From D towards DQG, one inequality at a time: indole (C₈H₇N), (6e, 6o)

The model geometry is planar Cs, with these bond lengths in Å: C1–C2 1.40; C1–C8 1.38; C2–C3 1.38; C3–C4 1.39; C4–N 1.37; C4–C7 1.42; C5–N 1.37; C5–C6 1.36; C6–C7 1.42; C7–C8 1.39; C1–H1 1.08; C2–H2 1.08; C3–H3 1.08; N–H4 1.01; C5–H5 1.07; C6–H6 1.07; C8–H7 1.08. Angles: C4–C3–C2 118°, C1–C2–C3 121°, N–C4–C3 131°, C7–C4–C3 122°, C5–N–C4 109°, H3–C3–C2 121°, H2–C2–C3 120°, H1–C1–C2 119°, H4–N–C4 126°, H7–C8–C1 121°, H5–C5–N 121°, H6–C6–C7 126°. H is the Coulomb Hamiltonian of 6 electrons in the 6 natural orbitals of a ¹A′ CASSCF/6-31G solution, with 28 inner orbitals (24 a′, 4 a″) kept full. This finite model is defined by its integrals in double precision, and its lower bounds say nothing about the continuum.

Orbitals (Cs labels; main atomic weights):
1 (a′): σ(C4–N); N 2p 45%, C4 2p 24%
2 (a′): σ(C3–C4); C4 2p 39%, C3 2p 38%
3 (a″): π(C3–C4, C4–C7); C4 2p 48%, C3 2p 30%
4 (a″): π*(C–C, C–N); C4 2p 43%, C3 2p 29%
5 (a′): σ*(C3–C4, C4–N); C4 2s 34%, C3 2p 21%, C4 2p 15%
6 (a′): σ*(C3–C4, C4–N); C4 2p 50%, N 2p 18%

The determinant Φ with occupations |222000⟩ lies at −361.3344 hartree. E is H's lowest singlet eigenvalue, in millihartree (mEh) from there, and −E will be called the correlation energy. Starting from the D lower bound, how much does each short violated inequality of type Q or G buy?

Energy bounds are rounded outwards (lower ones down, upper ones up). The gaps and percentages that follow come from the printed numbers.

⟨H⟩ is linear in the one- and two-electron density matrices (the moments), so its minimum under conditions that every state obeys is a lower bound, here certified in interval arithmetic. The minimizing moments are called the optimum. With annihilators a, occupations n = a†a and their total N, ⟨B†B⟩ ≥ 0 for any linear combination B of monomials aa (D), a†a† (Q) or a†a (G). The moments are spin-invariant, and obey the sum rules ⟨X(N − 6)⟩ = ⟨XS_z⟩ = 0 for X = 1 or a†a.

Full CI (95 ¹A′ functions) gives a state Ψ with the leading weights |222000⟩ 0.970, |220200⟩ 0.0086, |211110⟩ 0.0046, |211101⟩ 0.0024, |022011⟩ 0.0023, |202020⟩ 0.0023 and occupations 1.985, 1.983, 1.972, 0.028, 0.018, 0.014. Ψ proves E ≤ −56.80 and is numerically exact, so a lower bound's gap to that is its own slack. D gives E ≥ −2299.4, a gap of 3948% of the correlation energy, and DQG gives E ≥ −60.20 (6.0%, in 0.1 s). Each step below finds a few monomials that expose a violation in the last optimum, imposes the condition on all their combinations (a small block of its matrix), and minimizes again. Progress is given as a share of the way from D to DQG. Moments are uncertified, and those of the D optimum include the occupations 2.922, 2.943, 0.001, 0.000, 0.091, 0.041.

Step 1. The optimum violates G on orbitals 1 [σ(C4–N)] and 2 [σ(C3–C4)]. For B = a†₂↑a₁↓, B†B = n₁↓(1−n₂↑) = n₁↓ − n₁↓n₂↑ has the mean 0.008 in Ψ, but −2.352 in that optimum. Then E ≥ −1366.9, up by 932.5, and 42% of the way.

Step 2. The optimum violates G on orbitals 1 [σ(C4–N)] and 3 [π(C3–C4, C4–C7)]. For B = a†₁↑a₃↓, B†B = (1−n₁↑)n₃↓ = n₃↓ − n₁↑n₃↓ has the mean 0.006 in Ψ, but −1.204 in that optimum. Then E ≥ −1158.6, up by 208.3, and 51% of the way.

Step 3. The optimum violates G on orbitals 1 [σ(C4–N)] and 2 [σ(C3–C4)]. Take B₁ = a†₂↑a₁↓ and B₂ = a†₁↑a₂↓.
rounded mean of | Ψ | after step 2
B₁†B₁ = n₁↓(1−n₂↑) = n₁↓ − n₁↓n₂↑ | 0.008 | 0.000
B₂†B₂ = (1−n₁↑)n₂↓ = n₂↓ − n₁↑n₂↓ | 0.007 | −0.339
B₁†B₂ = a†₁↓a₂↑a†₁↑a₂↓ = −a†₁↑a†₁↓a₂↓a₂↑ | −0.001 | 1.652
The last column's −0.339 for B₂ is already impossible, and the cross term makes it worse. For B = B₁ − B₂, ⟨B†B⟩ = 0.000 − 0.339 − 2×1.652 = −3.643, against 0.017 in Ψ. Then E ≥ −872.1, up by 286.5, and 64% of the way.

Step 4. The optimum violates Q on orbitals 1 [σ(C4–N)] and 2 [σ(C3–C4)]. Take B₁ = a†₁↑a†₂↓ and B₂ = a†₁↓a†₂↑.
rounded mean of | Ψ | after step 3
B₁†B₁ = (1−n₁↑)(1−n₂↓) = 1 − n₁↑ − n₂↓ + n₁↑n₂↓ | 0.001 | −0.237
B₂†B₂ = (1−n₁↓)(1−n₂↑) = 1 − n₁↓ − n₂↑ + n₁↓n₂↑ | 0.001 | −0.237
B₁†B₂ = a₂↓a₁↑a†₁↓a†₂↑ = a†₁↓a†₂↑a₂↓a₁↑ | −0.001 | 0.814
The last column's −0.237 for B₁ is already impossible, and the cross term makes it worse. For B = B₁ − B₂, ⟨B†B⟩ = −0.237 − 0.237 − 2×0.814 = −2.102, against 0.004 in Ψ. Then E ≥ −732.3, up by 139.8, and 70% of the way.

Step 5. The optimum violates G on orbitals 1 [σ(C4–N)], 2 [σ(C3–C4)] and 3 [π(C3–C4, C4–C7)]. Take B₁ = a†₂↑a₃↑ and B₂ = a†₁↑a₃↑.
rounded mean of | Ψ | after step 4
B₁†B₁ = (1−n₂↑)n₃↑ = n₃↑ − n₂↑n₃↑ | 0.007 | 0.092
B₂†B₂ = (1−n₁↑)n₃↑ = n₃↑ − n₁↑n₃↑ | 0.007 | −0.060
B₁†B₂ = −n₃↑a†₁↑a₂↑ | 0.000 | 0.750
The last column's −0.060 for B₂ is already impossible, and the cross term makes it worse. For B = B₁ − B₂, ⟨B†B⟩ = 0.092 − 0.060 − 2×0.750 = −1.468, against 0.014 in Ψ. Then E ≥ −712.4, up by 19.9, and 71% of the way.

Step 6. The optimum violates Q on orbitals 1 [σ(C4–N)] and 3 [π(C3–C4, C4–C7)]. Take B₁ = a†₃↑a†₃↓ and B₂ = a†₁↑a†₁↓.
rounded mean of | Ψ | after step 5
B₁†B₁ = (1−n₃↑)(1−n₃↓) = 1 − n₃↑ − n₃↓ + n₃↑n₃↓ | 0.009 | −0.044
B₂†B₂ = (1−n₁↑)(1−n₁↓) = 1 − n₁↑ − n₁↓ + n₁↑n₁↓ | 0.006 | −0.050
B₁†B₂ = a₃↓a₃↑a†₁↑a†₁↓ = a†₁↑a†₁↓a₃↓a₃↑ | 0.001 | −0.573
The last column's −0.050 for B₂ is already impossible, and the cross term makes it worse. For B = B₁ + B₂, ⟨B†B⟩ = −0.044 − 0.050 − 2×0.573 = −1.240, against 0.017 in Ψ. Then E ≥ −689.2, up by 23.2, and 72% of the way.

Step 7. The optimum violates Q on orbitals 2 [σ(C3–C4)] and 3 [π(C3–C4, C4–C7)]. Take B₁ = a†₃↑a†₃↓ and B₂ = a†₂↑a†₂↓.
rounded mean of | Ψ | after step 6
B₁†B₁ = (1−n₃↑)(1−n₃↓) = 1 − n₃↑ − n₃↓ + n₃↑n₃↓ | 0.009 | 0.000
B₂†B₂ = (1−n₂↑)(1−n₂↓) = 1 − n₂↑ − n₂↓ + n₂↑n₂↓ | 0.004 | −0.147
B₁†B₂ = a₃↓a₃↑a†₂↑a†₂↓ = a†₂↑a†₂↓a₃↓a₃↑ | 0.002 | −0.741
The last column's −0.147 for B₂ is already impossible, and the cross term makes it worse. For B = B₁ + B₂, ⟨B†B⟩ = 0.000 − 0.147 − 2×0.741 = −1.629, against 0.017 in Ψ. Then E ≥ −649.4, up by 39.8, and 74% of the way.

Step 8. The optimum violates G on orbitals 1 [σ(C4–N)] and 2 [σ(C3–C4)]. Take B₁ = a†₁↑a₁↓ and B₂ = a†₁↑a₂↓.
rounded mean of | Ψ | after step 7
B₁†B₁ = (1−n₁↑)n₁↓ = n₁↓ − n₁↑n₁↓ | 0.002 | 0.020
B₂†B₂ = (1−n₁↑)n₂↓ = n₂↓ − n₁↑n₂↓ | 0.007 | 0.000
B₁†B₂ = (1 − n₁↑)a†₁↓a₂↓ | −0.001 | 0.584
In the last column B₂ has a mean square of about zero, which by Cauchy–Schwarz leaves no room for such a cross term. For B = B₁ − B₂, ⟨B†B⟩ = 0.020 + 0.000 − 2×0.584 = −1.148, against 0.011 in Ψ. Then E ≥ −526.2, up by 123.2, and 79% of the way.

Step 9. The optimum violates G on orbitals 1 [σ(C4–N)] and 2 [σ(C3–C4)]. Take B₁ = a†₂↑a₂↓ and B₂ = a†₂↑a₁↓.
rounded mean of | Ψ | after step 8
B₁†B₁ = (1−n₂↑)n₂↓ = n₂↓ − n₂↑n₂↓ | 0.004 | 0.032
B₂†B₂ = n₁↓(1−n₂↑) = n₁↓ − n₁↓n₂↑ | 0.008 | 0.000
B₁†B₂ = (1 − n₂↑)a†₂↓a₁↓ | 0.000 | −0.530
In the last column B₂ has a mean square of about zero, which by Cauchy–Schwarz leaves no room for such a cross term. For B = B₁ + B₂, ⟨B†B⟩ = 0.032 + 0.000 − 2×0.530 = −1.028, against 0.012 in Ψ. Then E ≥ −453.3, up by 72.9, and 82% of the way.

Step 10. The optimum violates G on orbitals 1 [σ(C4–N)], 2 [σ(C3–C4)] and 3 [π(C3–C4, C4–C7)]. Take B₁ = a†₃↑a₂↓ and B₂ = a†₁↑a₃↓.
rounded mean of | Ψ | after step 9
B₁†B₁ = n₂↓(1−n₃↑) = n₂↓ − n₂↓n₃↑ | 0.011 | 0.135
B₂†B₂ = (1−n₁↑)n₃↓ = n₃↓ − n₁↑n₃↓ | 0.006 | 0.000
B₁†B₂ = a†₂↓a₃↑a†₁↑a₃↓ = −a†₁↑a†₂↓a₃↓a₃↑ | 0.001 | −0.621
In the last column B₂ has a mean square of about zero, which by Cauchy–Schwarz leaves no room for such a cross term. For B = B₁ + B₂, ⟨B†B⟩ = 0.135 + 0.000 − 2×0.621 = −1.107, against 0.019 in Ψ. Then E ≥ −435.1, up by 18.2, and 83% of the way.

Some later steps, taken in the same way:
step | type | the block's lowest eigenvalue | E ≥ | of the way | gap over −E
15 | G | −0.15 | −323.6 | 88% | 470%
20 | G | −0.088 | −294.7 | 90% | 419%
30 | G | −0.028 | −278.6 | 90% | 390%
40 | Q | −0.019 | −268.5 | 91% | 373%

At step 10, withdrawing the block of step 1, 2, 3, 4, 5, 6, 7, 8, 9 or 10 would cost under 0.1, under 0.1, 61.9, 57.7, 74.7, 45.3, 55.6, 126.9, 80.8 or 18.2 mEh. After step 40, the whole matrices still have an eigenvalue of −0.12 in Q and −0.63 in G.